Chiral Rabi model with a Stark term: bounds on ⟨a†a⟩

A doublet (σz = ±1, σ₊ = σ₋† = |↑⟩⟨↓|) couples to untruncated oscillators a and b. In units of a's quantum,
H = a†a + b†b + 0.25σz a†a + 0.6(aσ₊ + a†σ₋) + 0.6(b†σ₊ + bσ₋).
Enclose ⟨a†a⟩ in the lowest of the states that H connects to |0,0,↓⟩ (no quanta in a, none in b).

Bounds are rounded outwards (lower ones down, upper ones up), and pivots are rounded down. Widths come from the printed numbers.

aσ₊ annihilates |0,0,↓⟩, and b†σ₊ and a†σ₋ alternately generate |0,0,↓⟩, |0,1,↑⟩, |1,1,↓⟩, |1,2,↑⟩, |2,2,↓⟩, …. In this chain d(n) = ⟨n|H|n⟩ and β(n) = ⟨n−1|H|n⟩², counting sites from 0.
|j,j,↓⟩: d(2j) = j + j − 0.25j = 1.75j, β(2j) = 0.36j.
|j,j+1,↑⟩: d(2j+1) = j + (j+1) + 0.25j = 2.25j + 1, β(2j+1) = 0.36(j+1).
Thus d = 0, 1, 1.75, 3.25, 3.5, 5.5, 5.25, 7.75, … and β = 0, 0.36, 0.36, 0.72, 0.72, 1.08, 1.08, 1.44, ….

The lowest state is a trial state for H + εa†a, whose lowest level therefore obeys E(ε) ≤ E(0) + ε⟨a†a⟩. So E(0) is needed from above, and E(±ε) from below. The state ψ = (100, −53, 17, −4, 1) has Σψ² = 13115 and Σdψ² = 2809 + 505.75 + 52 + 3.5 = 3370.25, and the links subtract 2(5300√0.36 + 901√0.36 + 68√0.72 + 4√0.72) ≥ 7563.3, so ⟨H⟩ ≤ (3370.25 − 7563.3)/13115 ≤ −0.3197. Its own value of a†a, (289 + 16 + 2)/13115 ≈ 0.0234, is no bound.

For ε = 0.05, d(2j) = 1.8j and d(2j+1) = 2.3j + 1. For any weight q > 0, a link can lower the energy by at most qψ(n)² + (β/q)ψ(n−1)², by a completed square. So H ≥ diag R, with R(n) = d(n) − q(n) − β(n+1)/q(n+1) and q(0) = 0. The weights q(2j) = 1.6j and q(2j+1) = 1.6(j+1) give
R(2j) = 1.8j − 1.6j − 0.225 = 0.2j − 0.225,
R(2j+1) = 2.3j + 1 − 1.6(j+1) − 0.225 = 0.7j − 0.825.
Beyond site 4, R(n) ≥ R(6) = 0.375 ≥ x = −0.3187, so there the pivots of H − x, eliminated inwards by p(n) = d(n) − x − β(n+1)/p(n+1), are at least q(n). From q(5) = 4.8, rounding down:
p(4): 3.9187 − 1.08/4.8 → 3.6937
p(3): 3.6187 − 0.72/3.6937 → 3.4237
p(2): 2.1187 − 0.72/3.4237 → 1.9084
p(1): 1.3187 − 0.36/1.9084 → 1.13
p(0): 0.3187 − 0.36/1.13 → 0.0001
All are positive, so E(0.05) ≥ −0.3187.

For ε = −0.05, d(2j) = 1.7j and d(2j+1) = 2.2j + 1. The same q gives R(2j) = 0.1j − 0.225 and R(2j+1) = 0.6j − 0.825. Beyond site 4, R(n) ≥ R(6) = 0.075 ≥ x = −0.3211, and from q(5) = 4.8:
p(4): 3.7211 − 1.08/4.8 → 3.4961
p(3): 3.5211 − 0.72/3.4961 → 3.3151
p(2): 2.0211 − 0.72/3.3151 → 1.8039
p(1): 1.3211 − 0.36/1.8039 → 1.1215
p(0): 0.3211 − 0.36/1.1215 → 0.0001
So E(−0.05) ≥ −0.3211.

Hence ⟨a†a⟩ ≥ (−0.3187 + 0.3197)/0.05 = 0.02 and ⟨a†a⟩ ≤ (−0.3197 + 0.3211)/0.05 = 0.028. With more digits in the energies, and ⟨a†a⟩ ≈ 0.0241 as the scale:
last site kept | ε | lower | upper | width/⟨a†a⟩
2 | ±0.1 | −0.024 | 0.070 | 3.9
2 | ±0.01 | −0.44 | 0.48 | 38
2 | ±0.001 | −4.54 | 4.59 | 379
4 | ±0.1 | 0.0225 | 0.0260 | 0.15
4 | ±0.01 | 0.0223 | 0.0260 | 0.15
4 | ±0.001 | 0.007 | 0.041 | 1.4
7 | ±0.1 | 0.0227 | 0.0258 | 0.13
7 | ±0.01 | 0.02399 | 0.02431 | 0.013
7 | ±0.001 | 0.024131 | 0.024163 | 0.0013

The curvature −E″(0) ≈ 0.030 adds about 0.030|ε| to the width at small ε, while errors in the energies are divided by |ε|. From the row with last site 7 and ε = ±0.001, 0.024131 ≤ ⟨a†a⟩ ≤ 0.024163.